Temple's inequality by Wick ordering in two dimensions

(a) A particle in two dimensions has H = −∇² + V with V = x⁴ − x³y/10 − 2x²y² + 2y⁴ + x² + y² (ħ²/2m = 1). E₀ is its lowest energy. Enclose E₀ from the mean and variance of H in a Gaussian.
(b) As in (a), with V = 2x⁴ − x³y/10 − 2x²y² + 2y⁴ + x² + y².

Bounds are rounded outwards (lower ones down, upper ones up), and energy variances are rounded up. Gaps and percentages come from the rounded numbers as printed.

(a) The ground state is unchanged by every reversal of coordinates that keeps V; let E₁ be the next such level. With V₀ = 9x²/4 + 9y²/4,
  V − V₀ = (x² − xy/20 − 41y²/40 − 27/40)² + (1519/1600)(−82xy/1519 + y² − 43/31)² + (1359/30380)(xy − 3185/1359)² + x²/10 − 6871/2718
V₀'s first such excited state is the one that grows as x² times its Gaussian, at 3/2 + 3/2 + 3 + 3 = 9, so E₁ ≥ 9 − 6871/2718 > 32/5 = ρ. If E₁ ≥ ρ, then (H − E₀)(H − ρ) ≥ 0, so a state of mean energy η < ρ and variance σ² gives Temple's bounds η − σ²/(ρ − η) ≤ E₀ ≤ η.

If a Gaussian φ² gives x the variance α, the Wick powers :x²: = x² − α, :x³: = x³ − 3αx and :x⁴: = x⁴ − 6αx² + 3α² are orthogonal, with ⟨(:xⁿ:)²⟩ = n!αⁿ. Mixed powers are their products. In them, the constant term of Hφ/φ is η and the rest gives σ².

Take φ = e^(−x² − y²), with variances (1/4, 1/4). Then
  Hφ/φ = x⁴ − x³y/10 − 2x²y² + 2y⁴ − 3x² − 3y² + 4
    = :x⁴: − (1/10):x³y: − 2:x²y²: + 2:y⁴: − 2:x²: − (3/40):xy: − (1/2):y²: + 47/16
  σ² = (3/32) + (1/10)²(3/128) + 2²(1/64) + 2²(3/32) + 2²(1/8) + (3/40)²(1/16) + (1/2)²(1/8) ≤ 1.07
with 47% of that from :x²:. So η = 47/16 and E₀ ≥ 47/16 − 1.07/(32/5 − 47/16) = 58247/22160 > 2.628.

Take φ = e^(−3x²/4 − y²), with variances (1/3, 1/4). Then
  Hφ/φ = x⁴ − x³y/10 − 2x²y² + 2y⁴ − 5x²/4 − 3y² + 7/2
    = :x⁴: − (1/10):x³y: − 2:x²y²: + 2:y⁴: + (1/4):x²: − (1/10):xy: − (2/3):y²: + 23/8
  σ² = (8/27) + (1/10)²(1/18) + 2²(1/36) + 2²(3/32) + (1/4)²(2/9) + (1/10)²(1/12) + (2/3)²(1/8) ≤ 0.854
with 44% of that from :y⁴:. So η = 23/8 and E₀ ≥ 23/8 − 0.854/(32/5 − 23/8) = 74243/28200 > 2.632.

So 2.632 ≤ E₀ ≤ 2.875, a gap of 8.6% of the zero-point energy. Numerically (uncertified) E₀ ≈ 2.8221. On the same scale the lower bounds 2.628 and 2.632 miss it by 6.9% and 6.7%, and the upper bounds 2.938 and 2.875 by 4.1% and 1.9%.

(b) With V₀ = 25x²/9 + 25y²/9,
  V − V₀ = 2(x² − xy/40 − 11y²/20 − 89/180)² + (279/200)(−11xy/558 + y² − 2579/2511)² + (553/2790)(xy − 190/711)² + x²/5 − 156/79
V₀'s first such excited state is the one that grows as x² times its Gaussian, at 5/3 + 5/3 + 10/3 + 10/3 = 10, so E₁ ≥ 10 − 156/79 > 8 = ρ.

Take φ = e^(−x² − y²), with variances (1/4, 1/4). Then
  Hφ/φ = 2x⁴ − x³y/10 − 2x²y² + 2y⁴ − 3x² − 3y² + 4
    = 2:x⁴: − (1/10):x³y: − 2:x²y²: + 2:y⁴: − (1/2):x²: − (3/40):xy: − (1/2):y²: + 25/8
  σ² = 2²(3/32) + (1/10)²(3/128) + 2²(1/64) + 2²(3/32) + (1/2)²(1/8) + (3/40)²(1/16) + (1/2)²(1/8) ≤ 0.876
with 43% of that from :x⁴:. So η = 25/8 and E₀ ≥ 25/8 − 0.876/(8 − 25/8) = 38289/13000 > 2.945.

So 2.945 ≤ E₀ ≤ 3.125, a gap of 5.9% of the zero-point energy. Numerically (uncertified) E₀ ≈ 3.0707. On the same scale the lower bound misses it by 4.1%, and the upper by 1.8%.